Is there a complete gap above band 2 of a rectangular lattice with plane group pm?

An atom in the infinite continuum has H = −∇² + V with

V = 0.6 cos y + 1.5 cos x cos y + cos x sin y.

The coordinates are the phases bᵢ·r of the cell's reciprocal basis, so ∇² = ∂x² + 2∂y², with energies in units of ħ²b₁²/2m. Reciprocal vectors G = (h, j) have integer entries, and |G|² = h² + 2j². Bound Δ = min E₃(k) − max E₂(k), over the whole Brillouin zone of the primitive cell.

Bounds are rounded outwards (lower ones down, upper ones up), and squared distances are rounded up. Percentages and bounds on Δ come from the printed numbers, unless marked “before rounding” or “by slope”.

Term by term V ≥ −(0.6×1 + 1.5×1 + 1×1) = −3.1, and subdividing the cell proves V ≥ v = −2.33. Treated as separate oscillators (uncertified), the wells give Δ ≈ 1.3.

well at (in units of π) | per primitive cell | V | curvatures κ | quanta √(2κ) | lowest level
(0, 1.14) | 1 | −2.33 | 1.78, 4.65 | 1.89, 3.05 | 0.14
(1, 0.27) | 1 | −1.35 | 1.75, 2.69 | 1.87, 2.32 | 0.75

Symmetry and time reversal leave 1/4 of the zone, a quadrilateral with corners Γ = (0, 0), X = (1/2, 0), Y = (0, 1/2) and S = (1/2, 1/2), where |k|² ≤ 3/4. Plane waves up to a cutoff give upper bounds. On the rest H(k) ≥ d(G) = (|G| − |k|max)² − 2.33. If every d exceeds 1.6, subtracting Σ V|G⟩⟨G|V/(d − 1.6) over them (Schur) gives a lower matrix, whose levels below 1.6 are lower bounds at every k. Where a coarse search puts the edges, the two matrices give:

G² up to | waves | least d | E₂ at Γ | E₃ at S
4 | 11 | (√6 − 0.866)² − 2.33 ≈ 0.2 | ≤ 0.506, no lower bound | ≤ 0.898, no lower bound
11 | 27 | (√12 − 0.866)² − 2.33 ≈ 4.4 | [0.4369, 0.4388] | [0.809, 0.833]
22 | 51 | (√24 − 0.866)² − 2.33 ≈ 13.9 | [0.438217, 0.438219] | [0.821466, 0.821498]

With 51 waves, the symmetry points and corners show that Δ ≤ 0.822 − 0.438 = 0.384:

k | levels for V = 0 | lower bands, roughly | E₂ | E₃
Γ | 0, 1 (×2) | −0.40 | [0.438, 0.439] | [0.827, 0.828]
X | 1/4 (×2), 9/4 (×6) | −0.31 | [0.085, 0.086] | [1.535, 1.536]
Y | 1/2 (×2), 3/2 (×4) | −0.25 | [0.368, 0.369] | [1.077, 1.078]
S | 3/4 (×4) | −0.21 | [0.362, 0.363] | [0.821, 0.822]

In between, use that H(k) − |k|² is affine in k. Cut the domain into six cells and freeze the two lowest states of each centre. Their top Ritz value is at least E₂ and convex in k, so the corners prove E₂ ≤ 0.531:

corners | top Ritz value there
Γ, (0, 1/4), (1/4, 1/4) | 0.524, 0.483, 0.347
Γ, (1/4, 0), (1/4, 1/4) | 0.531, 0.251, 0.327
(0, 1/4), Y, (1/4, 1/4) | 0.456, 0.469, 0.416
(1/4, 0), X, (1/4, 1/4) | 0.239, 0.096, 0.336
(1/4, 1/4), Y, S | 0.399, 0.501, 0.449
(1/4, 1/4), X, S | 0.313, 0.127, 0.504

For E₃, cut the domain afresh, and in each cell add to the lower matrix a large multiple of the projector on the centre's two lowest states. That has rank two, so the least eigenvalue μ is still at most E₃. For any point c, μ − |k − c|² is concave in k, so its least value at the corners bounds the whole cell. With rounded entries this gives E₃ ≥ 0.729:

corners | μ there | c | squared distance to c | least difference
Γ, Y, (1/4, 1/4) | 0.804, 1.017, 0.972 | (0, 0.14) | 0.040, 0.260, 0.087 | 0.757
Γ, (1/4, 0), (1/4, 1/4) | 0.740, 1.123, 1.037 | Γ | 0, 0.063, 0.188 | 0.740
(1/4, 0), X, (1/4, 1/4) | 1.130, 1.526, 1.007 | (1/4, 1/4) | 0.125, 0.188, 0 | 1.005
(1/4, 1/4), Y, S | 0.976, 0.975, 0.739 | (0.49, 0.5) | 0.183, 0.241, 0.001 | 0.734
(1/4, 1/4), X, (1/2, 1/4) | 1.006, 1.531, 1.173 | (1/4, 1/4) | 0, 0.188, 0.063 | 1.006
(1/4, 1/4), (1/2, 1/4), S | 1.032, 1.163, 0.729 | S | 0.188, 0.125, 0 | 0.729

Conversely, E₂ ≥ 0.438217 at Γ and E₃ ≤ 0.821498 at S, so Δ ≤ 0.383281. The slack is the distance to that, as a share of its size. Now bisect the worst cell repeatedly, each half keeping its parent's bound if that is better. Here the corner values and distances aren't rounded. For comparison, the last column uses only that √(E + 2.33) has slope at most 1 in k, with at least as many cells.

cells | max E₂ ≤ | min E₃ ≥ | Δ ≥ | slack | time | Δ ≥, by slope
2 + 2 | 0.737 | 0.493 | −0.244 | 164% | 13 ms | −2.854
6 + 6 | 0.531 | 0.729 | 0.198 | 48% | 56 ms | −1.342
24 + 24 | 0.454 | 0.815 | 0.361 | 5.8% | 0.3 s | −0.437
100 + 100 | 0.43830 | 0.82146 | 0.38316 | 0.032% | 1.1 s | 0.071

So 0.38316 ≤ Δ ≤ 0.383281, and the gap is complete. Before rounding, the cutoff's uncertainty in the two levels behind the upper bound makes up 30% of this interval. Discarding the cells whose bounds rule them out puts the maximum within 0.23 of Γ and the minimum within 0.016 of S, up to symmetry, so the gap is indirect. The oscillator estimate is about 3.4 times the gap.

The same proof at other depths gives:

V scaled by | max E₂ | min E₃ | Δ
0.25 | [0.973, 0.974] | [0.804, 0.806] | [−0.170, −0.167]
0.5 | [0.801, 0.803] | [0.837, 0.839] | [0.034, 0.038]
0.75 | [0.620, 0.621] | [0.844, 0.845] | [0.223, 0.225]
1 | [0.438217, 0.43830] | [0.82146, 0.821498] | [0.38316, 0.383281]

The gap opens between 0.25 and 0.5 times this depth.